Free energy of the three-colouring problem on the square lattice with two types of bond

The infinite square lattice has a site at each integer (x,y). Sites that differ by (1,0) share a bond of type 1, and those that differ by (0,1) share a bond of type 2. Each site has one of the colours a, b, c, and δᵢⱼ is 1 for equal colours and 0 otherwise. The Boltzmann weight has a factor (1 − δᵢⱼ) for each bond of type 1 and (1/4)^δᵢⱼ for each bond of type 2. Bound κ = lim Z^(1/N), where Z sums these weights on a rectangle of N sites with free boundaries. The free energy per site is −kT ln κ.

Bounds are rounded outwards (lower ones down, upper ones up), and the gaps between them come from the printed numbers.

Let λₙ and μₙ be the growth factors of Z per row on an open strip and on a cylinder, with rows of n sites along y. Building Z column by column instead uses a matrix S that is symmetric, because the weights are mirror symmetric. Rayleigh's principle for S, with half of a strip as trial vector, gives κ^(n−m) ≥ λₙ/λₘ for odd m < n, and tr Sⁿ gives κⁿ ≤ μₙ for even n (Calkin–Wilf).

Each growth factor is the top eigenvalue of a transfer matrix T. Rows equivalent under spatial symmetry or any permutation of the states form one class. Entry (i, j) sums the weights of all rows of class j that can follow one of class i. Rows that are forbidden, or that nothing can follow, are left out.

Strip of 1, on a alone: λ₁ = 2.
Strip of 2, on aa, ab: 4T = [2 8; 1 12], so λ₂ = (7 + √33)/4 ≈ 3.1861.
Cylinder of 2, joined both ways round, on aa, ab: 16T = [2 32; 1 48], so μ₂ = (25 + √561)/16 ≈ 3.0428.
Strip of 3, on aaa, aab, aba, abc: 16T = [2 16 32 0; 1 16 16 32; 1 8 48 32; 0 16 32 32] maps (28, 35, 52, 45) to (2280, 2860, 4244, 3664), so 3664/45 ≤ 16λ₃ ≤ 2860/35. Numerically, λ₃ ≈ 5.0971.
Cylinder of 3, on aaa, aab, abc: 64T = [2 96 0; 1 80 128; 0 96 128] maps (12, 27, 29) to (2616, 5884, 6304), so 6304/29 ≤ 64μ₃ ≤ 2616/12. Numerically, μ₃ ≈ 3.3999.
Strip of 4, on aaaa, aaab, aaba, aabb, aabc, abab, abac, abba, abbc, abca: 64T = [2 16 64 8 0 128 0 32 0 0; 1 16 32 4 32 64 128 16 32 0; 1 8 64 4 32 64 128 16 0 128; 1 8 32 12 64 0 128 0 16 64; 0 8 32 8 64 64 128 16 16 64; 1 8 32 0 32 192 256 0 16 64; 0 8 32 4 32 128 256 16 16 64; 1 8 32 0 32 0 128 48 32 128; 0 16 0 4 32 64 128 32 32 128; 0 0 64 4 32 64 128 32 32 128] maps (11, 14, 19, 13, 17, 28, 25, 16, 18, 20) to (5662, 7263, 9743, 6743, 8728, 14619, 13124, 8379, 9460, 10452), so 9743/19 ≤ 64λ₄ ≤ 9460/18. Numerically, λ₄ ≈ 8.1641.
Cylinder of 4, on aaaa, aaab, aabb, aabc, abab, abac: 256T = [2 128 64 0 512 0; 1 96 32 256 256 512; 1 64 48 384 0 512; 0 64 48 384 256 512; 1 64 0 256 768 1024; 0 64 32 256 512 1024] maps (18, 27, 21, 29, 55, 48) to (32996, 49362, 38466, 52528, 100562, 87136), so 52528/29 ≤ 256μ₄ ≤ 32996/18. Numerically, μ₄ ≈ 7.1089.

Each eigenvalue lies between a Rayleigh quotient and the largest ratio (Tv)ᵢ/vᵢ of a positive vector (Collatz–Wielandt), and what follows uses those enclosures unrounded, or the exact values. The table takes the best m, and gives the least gap so far in ln κ over the estimated entropy, Δ ≈ 0.54 per site.
n | m | κ ≥ | κ ≤ | gap/Δ | time
2 | 1 | 1.5930 | 1.7444 | 17% | <0.01 s
3 | 1 | 1.5964 | – | 16% | <0.01 s
4 | 3 | 1.6017 | 1.6329 | 3.6% | <0.01 s
5 | 3 | 1.6020 | – | 3.5% | <0.01 s
6 | 5 | 1.6027 | 1.6141 | 1.3% | <0.01 s
7 | 5 | 1.6028 | – | 1.3% | <0.01 s
8 | 7 | 1.6030 | 1.6081 | 0.59% | 0.07 s
9 | 7 | 1.6030 | – | 0.59% | 0.05 s
10 | 9 | 1.6030 | 1.6056 | 0.30% | 0.6 s
11 | 9 | 1.6030 | – | 0.30% | 0.7 s
12 | 11 | 1.6030 | 1.6045 | 0.17% | 12 s

Parity matters here: μ₃^(1/3) = 1.504 is below κ. Strips and cylinders with rows along x give 1.602 ≤ κ ≤ 1.615 up to n = 8.

Altogether 0.47187 ≤ ln κ ≤ 0.47282. With all weights raised to the powers 1 ∓ 0.1, μ₁₂ gives κ ≤ 1.6174 and κ ≤ 1.5942. As ln κ is convex in that power, chords to κ ≥ 1.6030 bound its slope, the mean log weight per site: −0.090 ≤ ⟨ln w⟩ ≤ −0.055. So the entropy has 0.526 ≤ ln κ − ⟨ln w⟩ ≤ 0.563.